A sum of squares for two coupled anharmonic coordinates

(a) A particle in two dimensions has H = −∇² + V with V = 2x⁴ + 2x²y² + y⁴/2 (ħ²/2m = 1). E₀ is its lowest energy. Enclose E₀ between a sum of squares and a Gaussian.
(b) As in (a), with V = 2x⁴ + 2x²y² + y⁴.
(c) As in (a), with V = 2x⁴ + 2x²y² + 9y⁴.

Bounds are rounded outwards (lower ones down, upper ones up). Gaps and percentages come from the rounded numbers as printed.

(a) For any real vector field W, H = ΣAᵢ†Aᵢ + U with Aᵢ = ∂ᵢ + Wᵢ and U = V + div W − |W|². So E₀ ≥ min U.

W = (x, y) has div W = 2 and |W|² = x² + y², so
  U = 2x⁴ + 2x²y² + y⁴/2 − x² − y² + 2
    = 2(x² + y²/4 − 1/4)² + (3/8)(y² − 1)² + x²y² + 3/2
and E₀ ≥ 3/2 = 1.5.

W = (7x/5, y) has div W = 12/5 and |W|² = 49x²/25 + y², so
  U = 2x⁴ + 2x²y² + y⁴/2 − 49x²/25 − y² + 12/5
    = 2(x² + 5y²/12 − 49/100)² + (11/72)(y² − 3/5)² + x²y²/3 + 2331/1250
and E₀ ≥ 2331/1250 > 1.86.

Upper bound. Let ψ² be Gaussian with variances (α, β) and mean 0, so that its kinetic energy is 1/(4α) + 1/(4β). Here ⟨V⟩ = 6α² + 2αβ + 3β²/2. With α = 1/4 and β = 1/3, E₀ ≤ (1 + 3/4) + (3/8 + 1/6 + 1/6) = 59/24 < 2.46.

So 1.86 ≤ E₀ ≤ 2.46, a gap of 25% of the zero-point energy. Numerically (uncertified) E₀ ≈ 2.401. On the same scale the lower bounds 1.50 and 1.86 miss it by 38% and 23%, and the upper by 2.5%.

(b) W = (4x/3, 4y/3) has div W = 8/3 and |W|² = 16x²/9 + 16y²/9, so
  U = 2x⁴ + 2x²y² + y⁴ − 16x²/9 − 16y²/9 + 8/3
    = 2(x² + y²/2 − 4/9)² + (1/2)(y² − 8/9)² + 152/81
and E₀ ≥ 152/81 > 1.876.

W = (3x/2, 5y/4) has div W = 11/4 and |W|² = 9x²/4 + 25y²/16, so
  U = 2x⁴ + 2x²y² + y⁴ − 9x²/4 − 25y²/16 + 11/4
    = 2(x² + y²/2 − 9/16)² + (1/2)(y² − 7/16)² + 1035/512
and E₀ ≥ 1035/512 > 2.021.

Upper bound. Here ⟨V⟩ = 6α² + 2αβ + 3β². With α = 1/4 and β = 1/3, E₀ ≤ (1 + 3/4) + (3/8 + 1/6 + 1/3) = 21/8 = 2.625.

So 2.021 ≤ E₀ ≤ 2.625, a gap of 23% of the zero-point energy. Numerically (uncertified) E₀ ≈ 2.5813. On the same scale the lower bounds 1.876 and 2.021 miss it by 27% and 22%, and the upper by 1.7%.

(c) W = (3x/2, 3y/2) has div W = 3 and |W|² = 9x²/4 + 9y²/4, so
  U = 2x⁴ + 2x²y² + 9y⁴ − 9x²/4 − 9y²/4 + 3
    = 2(x² + y²/2 − 9/16)² + (17/2)(y² − 9/136)² + 2535/1088
and E₀ ≥ 2535/1088 > 2.32.

W = (3x/2, 2y) has div W = 7/2 and |W|² = 9x²/4 + 4y², so
  U = 2x⁴ + 2x²y² + 9y⁴ − 9x²/4 − 4y² + 7/2
    = 2(x² + y²/2 − 9/16)² + (17/2)(y² − 23/136)² + 2855/1088
and E₀ ≥ 2855/1088 > 2.62.

Upper bound. Here ⟨V⟩ = 6α² + 2αβ + 27β². With α = 1/4 and β = 1/6, E₀ ≤ (1 + 3/2) + (3/8 + 1/12 + 3/4) = 89/24 < 3.71.

So 2.62 ≤ E₀ ≤ 3.71, a gap of 30% of the zero-point energy. Numerically (uncertified) E₀ ≈ 3.637. On the same scale the lower bounds 2.32 and 2.62 miss it by 36% and 28%, and the upper by 2.0%.